Effective mass along ∇y from the ground state's density, in a monoclinic lattice with space group P2₁/c

In the infinite continuum, H = −∇² + (∇²√ρ)/√ρ has ground state √ρ, where

ρ = 1 − 0.1 C₁ + 0.4 C₂ + 0.4 C₃
C₁ = cos x
C₂ = sin x sin y
C₃ = cos(x − z) cos y

The coordinates are the phases of the reciprocal basis vectors, in which ∇² = ∂x² + 0.5∂x∂z + 1.25∂y² + 1.5∂z². For small k along ∇y the lowest band is φ|k|². Bound φ = m/m*, which is also a mean-field condensate's superfluid fraction at this density.

Bounds are rounded outwards (lower ones down, upper ones up). Percentages come from the printed numbers.

For periodic u, the state √ρ exp(iκ(y + u)) has energy κ²J, where J = ⟨ρ|∇(y + u)|²⟩ is a mean over the cell. The best u is exact to order κ², so φ = min J/1.25. Subdividing the cell proves 0.41 ≤ ρ ≤ 1.59, so φ ≥ 0.41. By Cauchy–Schwarz, any conserved current also gives a lower bound. A uniform one gives φ ≥ 1/⟨1/ρ⟩ ≥ 0.90, and straight streamlines (Leggett) the mean of each line's harmonic mean, φ ≥ 0.91. At fixed y, ρ averages to 1, so no u(y) improves on φ ≤ 1.

Any u has a residual r = ∇·ρ∇(y + u), and correcting it would lower J by exactly ⟨r (−∇·ρ∇)⁻¹ r⟩. Replacing ρ there by its extremes puts the minimum between J − R/0.41 and J − R/1.59, where R = ⟨r (−∇²)⁻¹ r⟩. These twelve waves are needed, with −∇²f = tf:

wave | t | mean square
f₁ = sin x cos y | 2.25 | 1/4
f₂ = cos(x − z) sin y | 3.25 | 1/4
f₃ = sin z | 1.5 | 1/2
f₄ = sin y cos z | 2.75 | 1/4
f₅ = sin(2x − z) | 4.5 | 1/2
f₆ = sin 2y | 5 | 1/2
f₇ = sin 2x cos y | 5.25 | 1/4
f₈ = cos(2x − z) sin y | 5.75 | 1/4
f₉ = cos 2y sin z | 6.5 | 1/4
f₁₀ = cos 2x sin 2y | 9 | 1/4
f₁₁ = sin(2x − z) cos 2y | 9.5 | 1/4
f₁₂ = cos(2x − 2z) sin 2y | 13 | 1/4

∇y·∇C₁ = 0, ∇y·∇C₂ = 1.25 f₁ and ∇y·∇C₃ = −1.25 f₂. So u = 0 has r = 0.5 f₁ − 0.5 f₂ and R = 0.5²×(1/4)/2.25 + 0.5²×(1/4)/3.25 ≈ 0.04701, giving 0.908 ≤ φ ≤ 0.977, which gains nothing from below. Next vary u in f₁ and f₂.

−∇·(C₁∇f₁) = (13/8) f₇
−∇·(C₂∇f₁) = (5/8) f₆ − (9/8) f₁₀
−∇·(C₃∇f₁) = (1/16) f₃ + (7/16) f₅ + (11/16) f₉ + (17/16) f₁₁
−∇·(C₁∇f₂) = (5/4) f₄ + 2 f₈
−∇·(C₂∇f₂) = (5/16) f₃ + (11/16) f₅ − (15/16) f₉ − (21/16) f₁₁
−∇·(C₃∇f₂) = (5/8) f₆ + (13/8) f₁₂

With coefficients c₁ and c₂, J = 1.25 − 0.25 c₁ + 0.25 c₂ + 0.5625 c₁² + 0.8125 c₂². Near its minimum, u = 0.22 f₁ − 0.15 f₂ has J ≈ 1.20301 and
r = 0.005 f₁ − 0.0125 f₂ + 0.01325 f₃ − 0.01875 f₄ + 0.00275 f₅ − 0.0175 f₆ + 0.03575 f₇ − 0.03 f₈ − 0.11675 f₉ + 0.099 f₁₀ − 0.17225 f₁₁ + 0.0975 f₁₂.
Then R ≈ 0.00200 (its largest parts being 39% from f₁₁, 26% from f₉ and 14% from f₁₀), so 0.9585 ≤ φ ≤ 0.9615. The best u has the symmetry of ∇y·∇ρ, and all such waves up to a cutoff give:

symmetrized waves in u | J/1.25 ≤ | φ ≥ | φ ≤ | width/(1 − φ) | time
6 with t ≤ 3.25 | 0.9624 | 0.9584 | 0.9614 | 7.6% | 0.9 ms
14 with t ≤ 6.5 | 0.9618 | 0.9591 | 0.9611 | 5.1% | 1 ms
31 with t ≤ 12.25 | 0.96084 | 0.96022 | 0.96068 | 1.2% | 1 ms
70 with t ≤ 19.5 | 0.960607 | 0.960506 | 0.960581 | 0.19% | 2 ms
155 with t ≤ 34.5 | 0.9605615 | 0.9605570 | 0.9605604 | 0.0086% | 4 ms
341 with t ≤ 57.5 | 0.96055942 | 0.96055928 | 0.96055939 | 0.00028% | 10 ms

So 1.04106004 ≤ m*/m ≤ 1.04106017. Second order in ρ − 1 gives 1 − 0.04701/1.25, which is provably too high, by about 4.6% of 1 − φ. Along ∇x, φ lies in [0.9689, 0.9690], so that direction is lighter. Along ∇z, φ lies in [0.9856, 0.9857], so that direction is lighter.

Changing the modulation gives:

ρ | second order | certified φ
1 − 0.05 C₁ + 0.2 C₂ + 0.2 C₃ | 0.9906 | [0.9904, 0.9905]
1 + 0.4 C₂ + 0.4 C₃ | 0.9624 | [0.9606, 0.9607]
1 − 0.1 C₁ + 0.4 C₃ | 0.9846 | [0.9842, 0.9843]
1 − 0.1 C₁ + 0.4 C₂ | 0.9778 | [0.9772, 0.9773]